Bound states of a waveguide junction with three leads

· · A · · ↑
· B C D E F
G H · I · ↓
↓ · · · · ·

A to I are unit squares. Each arrow continues its row or column to infinity. With hard walls, bound the eigenvalues λₙ of −∇² below the continuum.

Bounds are rounded outwards (lower ones down, upper ones up). Gaps and binding energies come from the printed numbers.

The leads are 1 wide, so the continuum's edge is π² = 9.869604. Cutting off the leads and separating these pieces, with Neumann conditions on all sides that aren't entirely wall, can only lower any level that lies below the edge:

piece | size | hard on | levels/π²
AC, BH, DI | 1×2 | bottom, top | 0 + (1/2)² = 1/4; too high: 0 + 1 = 1
E | 1×1 | bottom, top | too high: 0 + 1 = 1
F | 1×1 | right | (1/2)² + 0 = 1/4; too high: (1/2)² + 1 = 5/4
G | 1×1 | left, top | (1/2)² + (1/2)² = 1/2; too high: (1/2)² + (3/2)² = 5/2

With five values below 1, at most five levels lie there. Hard walls around BCDEF give 26/25, too high to show binding.

Cut each lead off. A hard wall at the cut raises the levels. A Robin wall with the coefficient κ = √(t − ε), where t is that lead's threshold, can only lower any level that lies below the energy ε. With ε at the edge, finite elements (Lehmann–Goerisch from below, Ritz from above) bracket the count:

lead kept, in widths | Robin levels ≥ | hard levels ≤ | count | time
0 | 6.139, 7.084, 7.727, 9.190, 11.32 | 7.139, 8.586, 10.01 | 2 to 4 | 0.3 s
1/2 | 7.086, 7.584, 8.198, 9.302, 11.05 | 7.115, 8.243, 8.698, 9.707, 11.99 | 4 | 0.3 s
3/2 | 7.103, 7.882, 8.334, 9.379, 10.44 | 7.105, 7.927, 8.368, 9.463, 11.25 | 4 | 0.4 s

Putting ε at each level gives the lower bounds below, and trial tails that decay at the rate κ give the upper ones. Binding is the edge minus the upper bound.

n | κ | lower | upper | binding/edge | gap/binding
1 | 1.662 | 7.10368 | 7.10421 | 28.0% | 0.019%
2 | 1.401 | 7.90416 | 7.90441 | 19.9% | 0.013%
3 | 1.232 | 8.35013 | 8.35053 | 15.4% | 0.026%
4 | 0.674 | 9.41486 | 9.41514 | 4.60% | 0.062%

So exactly four levels lie below the edge. The maps give the trial probabilities in percent (uncertified), with the sign of ψ, or ± where both signs matter.

n = 1, with 1% in the leads:
 ·  ·  6  ·  ·  ·
 · 12 38 28  4  2
 1  4  ·  4  ·  ·

n = 2, with 18% in the leads:
  ·   ·  −1   ·   ·   ·
  ·  −5  −3  +2 +15 +48
 −3  −5   ·  <1   ·   ·

n = 3, with 11% in the leads:
  ·   ·  <1   ·   ·   ·
  · +11  ±3 −15  ±2  +9
+21 +25   ·  −3   ·   ·

n = 4, with 16% in the leads:
  ·   ·  −5   ·   ·   ·
  ·  −8 −17 +21  +5  −2
+16  +4   ·  +6   ·   ·